Weighted clusters for the SU(3) Heisenberg model on a modulated body-centred cubic lattice, J = (0.8, 1, 0.6, 0.5)

SU(3) spins, each with three colours, sit on an infinite body-centred cubic lattice with a periodic pattern of couplings. Its 3D cell has two sites (A1, A2), and A2(−1,0,−1) is A2 shifted by (−1,0,−1) cells. Each cell's eight bonds form four symmetry classes:
class 1, J₁ = 0.8: A1–A2, A1–A2(−1,0,−1) (making chains)
class 2, J₂ = 1: A1–A2(−1,1,0), A1–A2(0,1,−1) (making chains)
class 3, J₃ = 0.6: A1–A2(−1,0,0), A1–A2(0,0,−1) (making chains)
class 4, J₄ = 0.5: A1–A2(0,1,0), A1–A2(−1,1,−1) (making chains)
H = Σ J Pᵢⱼ counts each bond once. Pᵢⱼ swaps two sites' colours. Bound the ground-state energy per site, e.

Bounds are rounded outwards (lower ones down, upper ones up), and a tiny safety margin can shift even round values. Unless stated otherwise, gaps and percentages come from the printed numbers.

Let p₁, p₂, p₃, p₄ be the means of ⟨P⟩ over each class. Then e = 0.8 p₁ + p₂ + 0.6 p₃ + 0.5 p₄. The contents of Young diagrams with at most three rows show 2p₂ + 2p₄ ≥ −2 on a four-arm star (A1, A2(0,1,0), A2(−1,1,0), A2(0,1,−1), A2(−1,1,−1)), 2p₁ + 2p₂ + 2p₃ ≥ −2 on a six-arm star (A1, A2, A2(−1,0,0), A2(0,0,−1), A2(−1,1,0), A2(−1,0,−1), A2(0,1,−1)), 2p₁ + 2p₂ + 2p₄ ≥ −2 on a six-arm star (A1, A2, A2(0,1,0), A2(−1,1,0), A2(−1,0,−1), A2(0,1,−1), A2(−1,1,−1)) and 2p₂ + 2p₃ + 2p₄ ≥ −2 on a six-arm star (A1, A2(−1,0,0), A2(0,1,0), A2(0,0,−1), A2(−1,1,0), A2(0,1,−1), A2(−1,1,−1)). Multiplying by 0.05, 0.25, 0.15 and 0.05 and summing gives e ≥ −1.0000.

Any state bounds e from above. These repeat a unit along the given cell vectors, perhaps with commuting or disjoint gates on top, so that interval arithmetic can evaluate them on the infinite lattice.
optimized unit | repeated by | e ≤
two unentangled spins | (1,0,0) (0,1,0) (0,0,1) | 10⁻⁶
one 10-site cluster | (2,0,−1) (1,−1,1) (0,1,1) | −0.1514
one 10-site cluster joined by two 3-site and two 2-site gates | (2,0,−1) (1,−1,1) (0,1,1) | −0.2163

For Anderson's cluster bound, spread one cell's total couplings, 1.6 for p₁, 2 for p₂, 1.2 for p₃ and 1 for p₄, over the matching terms in a cluster, to make an operator W. Averaged over its symmetry copies, ⟨W⟩ = 2e in the ground state, so e ≥ λ/2 for its lowest eigenvalue λ. The weights can be tuned, and other terms added with weights that cancel over equivalent places, since neither changes that average. These are five of 38 clusters tried with tuned weights, each the best trade-off of bound and simplicity in its size range, except IV, picked as a weaker contrast:
I, a square with two of its 22 neighbours: A1, A2(−1,0,0), A1(0,−1,0), A2(0,0,−1), A2(−1,0,−1), A2(−1,−1,−1)
II, a class-4 bond with six of its 14 neighbours: A1, A2(0,1,0), A2, A1(0,1,0), A1(1,0,0), A1(0,0,1), A2(−1,1,0), A2(0,1,−1)
III, A1 with six of its eight neighbours and two further sites: A1, A2(−1,0,0), A2(0,0,−1), A1(0,−1,0), A2(−1,1,0), A2(0,1,−1), A1(0,1,0), A2, A2(−1,0,−1)
IV, a square with four of its 22 neighbours and one further site: A1, A2, A1(0,−1,0), A2(−1,0,−1), A2(−1,−1,0), A2(0,−1,−1), A1(0,−2,0), A2(−1,1,0), A2(0,1,−1)
V, A1 with its eight neighbours and two further sites: A1, A2(−1,0,0), A2(0,0,−1), A1(0,−1,0), A2(−1,1,0), A2(0,1,−1), A1(0,1,0), A2, A2(−1,0,−1), A2(0,1,0), A2(−1,1,−1)

The table has certified lower bounds on e, with the number of free weights in brackets. The gap is from a row's best bound to the best trial state's energy, relative to 1.1830, that state's depth below the infinite-temperature energy 29/30.
cluster | sites | bonds by class | equal weights | tuned weights | added pair terms | added three-site terms | gap | seconds
I | 6 | 2+2+2+1 | −1.5001 | −1.5001 (1) | −1.5001 (2) | −1.5001 (4) | 109% | 0.2
II | 8 | 2+4+4+3 | −1.2365 | −1.2062 (1) | none free | −1.1614 (2) | 80% | 0.4
III | 9 | 2+4+4+2 | −1.3434 | −1.0862 (2) | −1.0578 (5) | −1.0460 (11) | 70% | 0.9
IV | 9 | 2+4+2+2 | −1.4501 | −1.4501 (1) | −1.4501 (5) | −1.4402 (8) | 103% | 0.7
V | 11 | 4+4+4+4 | −1.1693 | −0.8347 (4) | −0.8157 (11) | not run | 51% | 12
On V, tuned weights close 35% of the gap from −1.1693 and added pair terms 2.0%. The 8 sites of II beat the 9 of IV by 0.2788.

Number the sites of V from 1 to 11. Each row's terms share its weight evenly.
for | terms | equal weight | mean in a ground state of that W | tuned weight
p₁ | 1–8, 1–9 | 0.8 | −0.170 | 1.569
p₁ | 7–10, 7–11 | 0.8 | −0.835 | 0.031
p₂ | 1–5, 1–6 | 1 | −0.663 | 1.725
p₂ | 2–4, 3–4 | 1 | −0.884 | 0.275
p₃ | 1–2, 1–3 | 0.6 | 0.152 | 1.125
p₃ | 5–7, 6–7 | 0.6 | −0.081 | 0.075
p₄ | 1–10, 1–11 | 0.5 | −0.017 | 0.905
p₄ | 4–8, 4–9 | 0.5 | −0.044 | 0.095
Equal weights let p₁ be −0.835 on 7–10 but −0.170 on the equivalent 1–8. Tuning gives these two terms the weights 0.016 and 0.78, and both means become −0.254 in a mixture of the tuned W's lowest states. For the Young diagrams [6,3,2], [7,2,2], [5,3,3], [7,3,1], [5,4,2], W's lowest levels are −1.6694, −1.6694, −1.6690, −1.6677, −1.6396, and no other sector goes below the least of them. With these rounded weights, interval Cholesky factorization proves W ≥ −1.6694, so e ≥ −0.8347.

That optimum still tells apart operators that the lattice makes equivalent. Added terms equalize the sets (a), (b) and (c) in turn, each the best of up to four tried, using five of the seven further free weights.
set | added terms | mean just before its turn | weight
(a) | P on 2–10, 2–11, 3–10, 3–11 | 0.670 | 0.074
(a) | P on 5–8, 5–9, 6–8, 6–9 | 0.147 | −0.074
(b) | P on 2–3 | −0.054 | 0.044
(b) | P on 5–6 | −1.000 | −0.044
(c) | P on 1–4 | 0.763 | 0.063
(c) | P on 1–7 | 0.682 | −0.046
(c) | P on 2–5, 3–6 | 0.464 | −0.039
(c) | P on 8–10, 9–11 | 0.922 | 0.022
The eight earlier weights are now 1.592, 0.008, 1.907, 0.093, 1.151, 0.049, 1.012, −0.012. With this rounding, W ≥ −1.6334, so e ≥ −0.8167, a gain of 0.018. With unrounded weights, the three steps bring 31%, 47% and 22% of the gain. The table's −0.8157 comes from a separate certificate, with all eleven free weights tuned to seven decimals.

The best lower bound is the table's entry for V with added pair terms, whose certificate isn't printed. So −0.8157 ≤ e ≤ −0.2163, which is 0.2163 to 0.8157 below the unentangled state's 0.
uncertified mean | optimum of cluster V | best trial state | difference × coefficient in e
p₁ | −0.2084 | −0.0227 | 0.1486
p₂ | −0.5934 | −0.2416 | 0.3518
p₃ | −0.0581 | 0.0372 | 0.0572
p₄ | −0.0414 | 0.0421 | 0.0418
The last column adds up to 0.5994, which is cluster V's gap.

Retuning cluster III, without added terms, at other values of J₄ gives these bounds, beside its uncertified means:
J₄ | e ≥ | p₁ | p₂ | p₃ | p₄
−0.1 | −0.9267 | −0.34 | −0.47 | −0.17 | 0.84
0.1 | −0.8824 | −0.35 | −0.53 | −0.07 | −0.34
0.3 | −0.9807 | −0.47 | −0.39 | −0.11 | −0.51
0.7 | −1.2012 | −0.23 | −0.26 | −0.46 | −0.69
0.9 | −1.3423 | −0.20 | −0.23 | −0.51 | −0.72
1.3 | −1.6466 | −0.12 | −0.13 | −0.63 | −0.80